Sharing the kinetic energy among the terms of the potential −1/r^(3/2) + 4√r + 2r^(3/2) + r⁶ in two dimensions

In the continuum in two dimensions, H = −∇² + V(r) (ħ = 1, mass ½), with V(r) = −1/r^(3/2) + 4√r + 2r^(3/2) + r⁶. Bound the lowest level E for |m| = 1, |m| = 2 and |m| = 4 by splitting H into four one-term problems. Errors, in brackets, are relative to the kinetic energy.

Bounds are rounded outwards (lower ones down, upper ones up), and the scaled levels ε are rounded down. Errors come from the printed numbers.

Give each term a share x of T = −∇². The lowest level of a sum is at least the sum of the lowest levels, which by scaling are ε/x³ for −1/r^(3/2), 4^(4/5) x^(1/5) ε for 4√r, 2^(4/7) x^(3/7) ε for 2r^(3/2) and x^(3/4) ε for r⁶. Each ε is the level for coefficients of unit size. It depends on λ, where the centrifugal term is (λ² − ¼)/r². Validated node counts bound ε from below. The best shares make ⟨T⟩ equal in the pieces' own ground states. Next, λ²/r² can have its own shares y, so that a piece's kinetic part is proportional to x(−d²/dr² − 1/(4r²)) + yλ²/r², and its own λ is λ√(y/x). The best y make the pieces agree on ⟨1/r²⟩ too. Moments are uncertified, as is a piece's slack, which is its energy in the true state minus its lowest level. Errors are measured from the middle of the true level's interval.

For |m| = 1, λ = 1, and the true level has 9.6159 < E < 9.6160, ⟨T⟩ ≈ 6.08 and ⟨1/r²⟩ ≈ 3.24. With ε = −0.0178006, 2.08626, 3.49335 and 6.29849, equal shares give −1.139 + 4.793 + 2.866 + 2.227, or E ≥ 8.74 (14%), and ⟨T⟩ ≈ 13.7, 3.83, 4.91 and 6.68. Shares 0.307, 0.142, 0.175 and 0.376 give −0.615 + 4.280 + 2.460 + 3.024, or E ≥ 9.14 (7.8%), with ⟨T⟩ ≈ 6.01, 6.03, 6.02 and 6.03, and ⟨1/r²⟩ ≈ 4.49, 3.33, 3.10 and 2.64. With both kinds of share:
term | x | y | own λ | ε | level | ⟨1/r²⟩ | share of slack
−1/r^(3/2) | 0.074 | 0.44 | 2.4384 | −0.000224683 | −0.5545 | 3.31 | 42%
4√r | 0.13 | 0.146 | 1.0598 | 2.11358 | 4.2604 | 3.31 | 17%
2r^(3/2) | 0.19 | 0.153 | 0.89736 | 3.33468 | 2.4320 | 3.32 | 10%
r⁶ | 0.606 | 0.261 | 0.65627 | 4.92763 | 3.3845 | 3.32 | 31%
This sums to E ≥ 9.522 (1.5%), so y removes 80% of the error. The radial function r exp(−½(r/b)²) has ⟨H⟩ ≈ 2/b² − 0.906402/b^(3/2) + 4.53201√b + 3.21672b^(3/2) + 24b⁶. At b = 0.575 that is 6.0491 − 2.0788 + 3.4366 + 1.4025 + 0.8674, so E ≤ 9.677 (1.0%).

For |m| = 2, λ = 2, and the true level has 15.6223 < E < 15.6224, ⟨T⟩ ≈ 9.16 and ⟨1/r²⟩ ≈ 1.48. With ε = −0.000628446, 2.48857, 4.98674 and 10.8219, equal shares give −0.040 + 5.717 + 4.091 + 3.826, or E ≥ 13.59 (22%), and ⟨T⟩ ≈ 0.483, 4.57, 7.01 and 11.5. Shares 0.12, 0.105, 0.157 and 0.618 give −0.364 + 4.807 + 3.351 + 7.543, or E ≥ 15.33 (3.2%), with ⟨T⟩ ≈ 9.09, 9.16, 9.15 and 9.15, and ⟨1/r²⟩ ≈ 1.94, 1.63, 1.56 and 1.38. With both kinds of share:
term | x | y | own λ | ε | level | ⟨1/r²⟩
−1/r^(3/2) | 0.016 | 0.154 | 6.2048 | −0.0000013276 | −0.3241 | 1.49
4√r | 0.068 | 0.126 | 2.7225 | 2.72782 | 4.8302 | 1.48
2r^(3/2) | 0.13 | 0.173 | 2.3072 | 5.42997 | 3.3657 | 1.48
r⁶ | 0.786 | 0.547 | 1.6684 | 9.23896 | 7.7124 | 1.48
This sums to E ≥ 15.584 (0.42%), so y removes 87% of the error. The radial function r² exp(−½(r/b)^2.3) has ⟨H⟩ ≈ 4.01302/b² − 0.682681/b^(3/2) + 4.7641√b + 3.58251b^(3/2) + 23.2582b⁶. At b = 0.661 that is 9.1848 − 1.2703 + 3.8733 + 1.9253 + 1.9399, so E ≤ 15.653 (0.33%).

For |m| = 4, λ = 4, and the true level has 28.1030 < E < 28.1031, ⟨T⟩ ≈ 17.4 and ⟨1/r²⟩ ≈ 0.832. With ε = −0.0000155487, 3.08742, 7.78024 and 21.9019, equal shares give −0.001 + 7.09 + 6.38 + 7.74, or E ≥ 21.2 (40%), and ⟨T⟩ ≈ 0.0119, 5.67, 10.9 and 23.2. Shares 0.0404, 0.0614, 0.111 and 0.7872 give −0.236 + 5.356 + 4.507 + 18.304, or E ≥ 27.93 (0.99%), with ⟨T⟩ ≈ 17.5, 17.4, 17.4 and 17.4, and ⟨1/r²⟩ ≈ 1.01, 0.909, 0.881 and 0.815. With both kinds of share:
term | x | y | own λ | ε | level | ⟨1/r²⟩
−1/r^(3/2) | 0.0038 | 0.047 | 14.068 | −0.0000000117299 | −0.2138 | 0.832
4√r | 0.03 | 0.0718 | 6.1882 | 3.58829 | 5.3946 | 0.832
2r^(3/2) | 0.071 | 0.124 | 5.2862 | 9.48754 | 4.5379 | 0.832
r⁶ | 0.8952 | 0.7572 | 3.6788 | 19.9586 | 18.3683 | 0.832
This sums to E ≥ 28.087 (0.092%), so y removes 91% of the error. The radial function r⁴ exp(−½(r/b)^2.6) has ⟨H⟩ ≈ 9.18314/b² − 0.52388/b^(3/2) + 5.07667√b + 4.21592b^(3/2) + 31.506b⁶. At b = 0.725 that is 17.4709 − 0.8486 + 4.3226 + 2.6026 + 4.5753, so E ≤ 28.123 (0.11%).